Two strictly correlated electrons in an exponential dot with a dome-shaped core

In the continuous plane, two electrons have a density ρ that is the sum of a part ∝ (1 − r²/4) for r < 2, holding 0.5, and a part ∝ exp(−2r/3), holding 1.5. Pairs at distance d repel with w = exp(−d/2)/d. V is the least mean repulsion of any plan, a joint distribution of the two positions with density ρ.

Bounds on the repulsion are rounded outwards (lower ones down, upper ones up). Gaps come from the printed numbers.

The distance is at most r₁ + r₂, with equality on opposite sides of the centre. Its mean is therefore at most ∫rρ = 0.5·(16/15) + 1.5·3 = 151/30, and as w is falling and convex, V ≥ w(∫rρ) ≥ 0.0160. Convexity also makes it best to match small radii with large ones, since swapping partners brings two distances closer together whenever one pair has both larger radii. With N(r) the mean number within r, the optimal plan has N(r₁) = t and N(r₂) = 2 − t, for t uniform in (0, 1). The two radii meet at r = 1.82.

To bound its energy, cut t into K equal slices. Since w is convex, a pair's mean repulsion in a slice is at least w at its mean distance (Jensen), and at most the chord of w there, drawn across all distances that the positions' ranges allow (w at the least, if they are unbounded). For K = 5, with the chords from unrounded radii:
t | inner radius | outer radius | mean distance | repulsion ≥ | ≤
0 to 0.2 | 0 to 0.639 | 5.29 to ∞ | 0.416 + 7.12 | 0.0030 | 0.0135
0.2 to 0.4 | 0.639 to 0.950 | 3.91 to 5.29 | 0.800 + 4.53 | 0.0130 | 0.0155
0.4 to 0.6 | 0.950 to 1.22 | 3.03 to 3.91 | 1.089 + 3.446 | 0.0228 | 0.0250
0.6 to 0.8 | 1.22 to 1.50 | 2.36 to 3.03 | 1.360 + 2.686 | 0.0326 | 0.0350
0.8 to 1 | 1.50 to 1.82 | 1.82 to 2.36 | 1.653 + 2.073 | 0.0416 | 0.0443

Averaging over the slices, with the last upper bound standing for V in gap/V:
K | V ≥ | V ≤ | gap/V | time
1 | 0.0160 | 0.2205 | 887% | <0.01 s
2 | 0.0210 | 0.0510 | 130% | <0.01 s
5 | 0.02260 | 0.02666 | 18% | <0.01 s
20 | 0.023020 | 0.023260 | 1.0% | 0.02 s
100 | 0.0230484 | 0.0230586 | 0.044% | 0.1 s
500 | 0.02304986 | 0.02305032 | 0.0020% | 0.4 s

The dual certificate is the Kantorovich potential u, with u′(r) = w′(r + f), where f is the partner's radius, and u(∞) = 0. Then u(r₁) + u(r₂) − w(d) is greatest on the plan, where it equals 0.0959, so V = ∫ρu − 0.0959. Uncertified values:
r | N(r) | f | w(r + f) | u(r) | u(f)
0.13 | 0.010 | 10.7 | 0.0004 | 0.0959 | 0.0004
0.3 | 0.049 | 7.90 | 0.0020 | 0.0958 | 0.0021
0.55 | 0.152 | 5.81 | 0.0065 | 0.0951 | 0.0073
0.8 | 0.298 | 4.505 | 0.0133 | 0.0935 | 0.0157
1 | 0.435 | 3.73 | 0.0199 | 0.0912 | 0.0246
1.2 | 0.582 | 3.10 | 0.0271 | 0.0878 | 0.0352
1.4 | 0.730 | 2.58 | 0.0343 | 0.0832 | 0.0469
1.6 | 0.868 | 2.157 | 0.0407 | 0.0775 | 0.0591
1.9 | 1.037 | 1.754 | 0.0440 | 0.0675 | 0.0725
2.7 | 1.306 | 1.35 | 0.0326 | 0.0440 | 0.0845
3.9 | 1.599 | 0.952 | 0.0182 | 0.0223 | 0.0918
5.8 | 1.847 | 0.551 | 0.0066 | 0.0074 | 0.0951